Moment bounds for a linear bridge between two t₂g⁴ ions

The cluster has eight orbitals and 12 electrons, with model parameters in eV:
- ion A: orbitals xz, yz and xy at ε = −13, with xz and yz raised by 0.5; U = 6, J = 1
- ligand L: orbitals x and y at ε = −8; U = 4, J = 0.8
- ion B: orbitals xz, yz and xy at ε = −13; U = 6, J = 1
Each atom has Σ εᵢnᵢ + U Σ nᵢ↑nᵢ↓, plus Kanamori's (U − 5J/2)nᵢnⱼ − 2J Sᵢ·Sⱼ + J(c†ᵢ↑c†ᵢ↓cⱼ↓cⱼ↑ + h.c.) for each pair of its orbitals. The hopping −t Σσ (c†ᵢσ cⱼσ + h.c.) has t = 0.5 for A(xz)–L(x), A(yz)–L(y), B(xz)–L(x) and B(yz)–L(y).

E(S) is this finite model's lowest energy with total spin S, measured from −73 eV, the rounded minimum without hopping. Do high-degree operators on single atoms or bilinears between atoms give the better lower bound?

Bounds are rounded outwards (lower ones down, upper ones up). Gaps and percentages come from the printed numbers, and those marked ≤ are rounded up.

Writing n(s) for n electrons with spin s, the interacting atoms have these lowest energies at and near their fillings:
- A: 3(1/2) at −26.118; 3(3/2) at −29; 4(0) at −26; 4(1) at −28; 5(1/2) at −23.5
- L: 2(0) at −12.8; 2(1) at −14.4; 3(1/2) at −16; 4(0) at −16
- B: 3(1/2) at −27; 3(3/2) at −30; 4(0) at −27; 4(1) at −29; 5(1/2) at −25

Without hopping, a lowest state has 4(1) on A, 4(0) on L and 4(1) on B, at −28 − 16 − 29. With it, numerical eigenvectors give E(0) ≤ −0.23407, E(1) ≤ −0.23217 and E(2) ≤ −0.22840. For certified lower bounds we minimize ⟨H⟩ over symmetric moments that make ⟨X†Y⟩ positive semidefinite for X and Y in one list for the whole cluster, in a state annihilated by Σnᵢ − 12, by the total Sᶻ − S and S⁺, and by operators that lead to an impossible sector. The list always has 1, c, c† and the bilinears within each atom.

One route adds the bilinears between atoms, which gives the D, Q and G conditions. The other makes each interacting atom's density matrix positive, and adds the spin-½ parts of its cubic operators c†cc and quintic ones c†c†ccc, with adjoints, in which just one orbital, a hopping one, appears an odd number of times. For example, with A's orbitals numbered in order, the commutator of c₁↑ with that atom's energy is −12.5c₁↑ + 6n₁↓c₁↑ + 3n₂↑c₁↑ + 4n₂↓c₁↑ − S⁻₂c₁↓ + c†₁↓c₂↓c₂↑ + 3n₃↑c₁↑ + 4n₃↓c₁↑ − S⁻₃c₁↓ + c†₁↓c₃↓c₃↑. Spin dressing adds Sᶻc↑ + S⁻c↓, with an ion's spin and another atom's hopping electron.

constraints | moments for each S | seconds | E(0) ≥ | E(1) ≥ | E(2) ≥ | gap/|E(0)|
atomic density matrices | 119, 235, 235 | 1.0 | −0.486 | −0.364 | −0.2299 | 108%
those + cubic | 260, 517, 517 | 2.6 | −0.2460 | −0.2434 | −0.22854 | 5.1%
those + cubic + quintic | 1331, 2659, 2659 | 168 | −0.2447 | −0.2413 | −0.22847 | 4.5%
DQG | 157, 366, 366 | 0.8 | −0.2360 | −0.23262 | −0.22854 | 0.82%
DQG + atomic density matrices | 197, 445, 445 | 2.6 | −0.2360 | −0.23262 | −0.22854 | 0.82%
both routes | 1373, 2797, 2797 | 226 | −0.2352 | −0.23254 | −0.22842 | 0.48%
both + spin dressing | 1555, 3209, 3209 | 311 | −0.23449 | −0.23247 | −0.22841 | 0.18%

For the singlet, which hopping takes down to −0.234 eV, the atomic route leaves 5.5 times the gap that DQG does. The trial states put the triplet 1.9 meV above the singlet, and the table proves at least 1.6 meV. These are some uncertified optimal moments for S = 0, each rounded on its own, where a hop is Σσ (c†c + h.c.).

mean of | first row | with cubic | DQG | last row | trial state, symmetrized
electrons in A(xz) | 1.000 | 1.005 | 1.012 | 1.012 | 1.012
electrons in A(xy) | 2.000 | 2.000 | 2.000 | 2.000 | 2.000
electrons in L(x) | 1.943 | 1.970 | 1.973 | 1.973 | 1.973
electrons in B(xz) | 1.057 | 1.025 | 1.016 | 1.015 | 1.015
electrons in B(xy) | 2.000 | 2.000 | 2.000 | 2.000 | 2.000
spin squared on A | 2.000 | 1.985 | 1.969 | 1.970 | 1.970
spin squared on B | 1.857 | 1.936 | 1.961 | 1.962 | 1.962
hop A(xz)–L(x) | 0.478 | 0.245 | 0.223 | 0.221 | 0.220
hop L(x)–B(xz) | 0.464 | 0.249 | 0.248 | 0.245 | 0.244
spin product of A and B | −1.886 | −1.938 | −1.945 | −1.946 | −1.946

Scaling every hopping changes the comparison as follows.

S | factor | E(S) ≤ | with cubic | gap | DQG | gap
0 | 0.25 | −0.014748 | −0.01533 | 3.9% | −0.014758 | ≤0.07%
0 | 0.5 | −0.05889 | −0.0614 | 4.3% | −0.05903 | 0.24%
0 | 2 | −0.9156 | −0.9956 | 8.7% | −0.9352 | 2.1%
0 | 4 | −3.4664 | −3.840 | 11% | −3.5511 | 2.4%
1 | 0.25 | −0.014740 | −0.01514 | 2.7% | −0.014744 | ≤0.03%
1 | 0.5 | −0.058770 | −0.0607 | 3.3% | −0.058800 | 0.051%
1 | 2 | −0.8904 | −0.9775 | 9.8% | −0.8956 | 0.58%
1 | 4 | −3.1764 | −3.618 | 14% | −3.1993 | 0.72%
2 | 0.25 | −0.014724 | −0.014726 | ≤0.02% | −0.014726 | ≤0.02%
2 | 0.5 | −0.058518 | −0.058528 | ≤0.02% | −0.058531 | ≤0.03%
2 | 2 | −0.84172 | −0.8432 | 0.18% | −0.84269 | 0.12%
2 | 4 | −2.7365 | −2.7429 | 0.23% | −2.7393 | 0.10%